Freezing one spin at a time: a lower bound for an acyclic C₁₃H₁₅ cation in the Hubbard model

The neutral parent is C₁₃H₁₅, with the SMILES [CH2]C=CC(=C)C=CC=C(C=C)C=C. Its 13 carbons, numbered in that order, have one π orbital each, and the 12 bonds are 1–2–3–4–5, 6–7–8–9–10–11, 12–13, 4–6 and 9–12. The Hamiltonian is H = −t Σ hᵢⱼ + U Σ nᵢ↑nᵢ↓, where hᵢⱼ = Σσ (c†ᵢσ cⱼσ + h.c.) hops along a bond. Here t = 1 and U = 6, so energies are in units of t.

We bound E₀, the lowest energy of this finite lattice model with 12 π electrons, from below using only 13×13 matrices.

Bounds are rounded outwards (lower ones down, upper ones up), unless marked “about”. Gaps and percentages come from the printed numbers.

The Hückel levels are ±2.089, ±1.916, ±1.366, ±1 (twice), ±0.317 and 0, so 12 free electrons close a shell below a gap of 0.317. Minimizing the one-body part and the interaction separately gives about −15.38. From above, the best determinant found, with Sᶻ = 1, gives −4.828 and a matrix-product state of bond dimension 200 gives E₀ ≤ −6.522, a correlation energy of 1.694.

Every multiplet has a state with six electrons of each spin. Write H = H↑ + H↓, where H↑ has the up spins' one-body terms and half of the interaction. The down electrons don't move in H↑ (a Falicov–Kimball model), so its minimum is found by freezing them on six atoms, raising those by 3, and filling the lowest six levels. H↓ has the same minimum. There are 1,716 patterns, in 1,044 symmetry classes, and all were bounded in interval arithmetic in 0.07 s. These are the lowest eight and the highest two. A bond is cut if just one of its ends holds a frozen electron.

frozen on | equivalent patterns | bonds cut | moving electrons there | energy ≥
{1, 3, 5, 6, 8, 10} | 2 | 10 | 0.58 | −3.9638
{1, 3, 5, 6, 11, 13} | 1 | 8 | 0.51 | −3.9540
{1, 3, 5, 9, 11, 13} | 1 | 9 | 0.55 | −3.9532
{1, 3, 5, 6, 8, 11} | 2 | 9 | 0.54 | −3.9199
{1, 3, 5, 6, 10, 12} | 1 | 10 | 0.58 | −3.9092
{1, 3, 5, 6, 11, 12} | 2 | 9 | 0.55 | −3.9011
{1, 3, 7, 9, 11, 13} | 1 | 10 | 0.57 | −3.8951
{1, 3, 5, 8, 10, 12} | 1 | 10 | 0.57 | −3.8935
{4, 5, 6, 7, 8, 9} | 1 | 3 | 0.35 | −2.3571
{3, 4, 5, 6, 7, 8} | 1 | 2 | 0.34 | −2.3472

With {1, 3, 5, 6, 8, 10} frozen, the filled levels are −1.577, −1, −0.607, −0.443, −0.303 and −0.034, and the next is 1.267. Before rounding, the filled levels add up to the table's first energy, so E₀ ≥ 2×(−3.9638) = −7.9276. That closes 84% of the distance from −15.38 to the upper bound and leaves 83% of the correlation energy.

Nothing yet makes the frozen and the moving electrons share one density, as the two spins do at Sᶻ = 0 in any multiplet. Adding Σ wᵢ(nᵢ↑ − nᵢ↓) to H↑ and subtracting it from H↓ leaves H unchanged, and keeps the halves mirror images. A moving electron now pays wᵢ and a frozen one −wᵢ. The table gives mean densities per spin and atom for the pattern above, each rounded on its own, and tuned values of w, with w₁ = 0.

equivalent atoms | frozen | moving | trial state | w
1 | 1 | 0.07 | 0.50 | 0
2 | 0 | 0.87 | 0.49 | 0.11
3 | 1 | 0.11 | 0.48 | 0.06
4 | 0 | 0.84 | 0.46 | 0.16
5 | 1 | 0.06 | 0.48 | −0.01
6 | 1 | 0.11 | 0.44 | 0.07
7 | 0 | 0.87 | 0.43 | 0.09
8 | 1 | 0.11 | 0.43 | 0.07
9 | 0 | 0.75 | 0.41 | 0.15
10, 12 | 1/2 | 0.30 | 0.46 | 0.1
11, 13 | 0 | 0.80 | 0.48 | 0.01

lowest patterns now | bonds cut | filled levels' sum ≥ | Σw over the pattern | energy ≥
{4, 5, 7, 9, 11, 12} | 8 | −3.2457 | 0.5 | −3.7457
{2, 3, 5, 6, 10, 12} | 9 | −3.3154 | 0.43 | −3.7454
{2, 4, 5, 9, 11, 13} | 9 | −3.3146 | 0.43 | −3.7446
{2, 4, 5, 7, 11, 13} | 8 | −3.3738 | 0.37 | −3.7438
{1, 3, 5, 6, 10, 12} | 10 | −3.4223 | 0.32 | −3.7423
{2, 3, 5, 6, 8, 10} | 9 | −3.3412 | 0.4 | −3.7412

So E₀ ≥ 2×(−3.7457) = −7.4914, and the gap shrinks by 31%, to 57% of the correlation energy. For other U and electron numbers N the same steps give:

U | N | a lowest pattern at w = 0 | bonds cut | E₀ ≥ | with tuned w | E₀ ≤ (determinant)
−4 | 12 | {2, 4, 7, 9, 11, 13} | 12 | −32.095 | −31.833 | −29.600
0.5 | 12 | {1, 3, 5, 6, 8, 10} | 10 | −14.216 | −14.076 | −13.961
2 | 12 | {1, 3, 5, 6, 8, 10} | 10 | −11.609 | −11.231 | −9.947
4 | 12 | {1, 3, 5, 6, 8, 10} | 10 | −9.365 | −8.892 | −6.445
8 | 12 | {1, 3, 5, 6, 11, 13} | 8 | −7.074 | −6.611 | −3.985
16 | 12 | {1, 3, 5, 6, 11, 13} | 8 | −5.538 | −5.025 | −2.859
6 | 10 | {1, 5, 8, 11, 13} | 6 | −10.422 | −9.517 | −6.463
6 | 14 | {2, 4, 7, 9, 10, 11, 13} | 10 | −1.928 | −1.492 | 1.172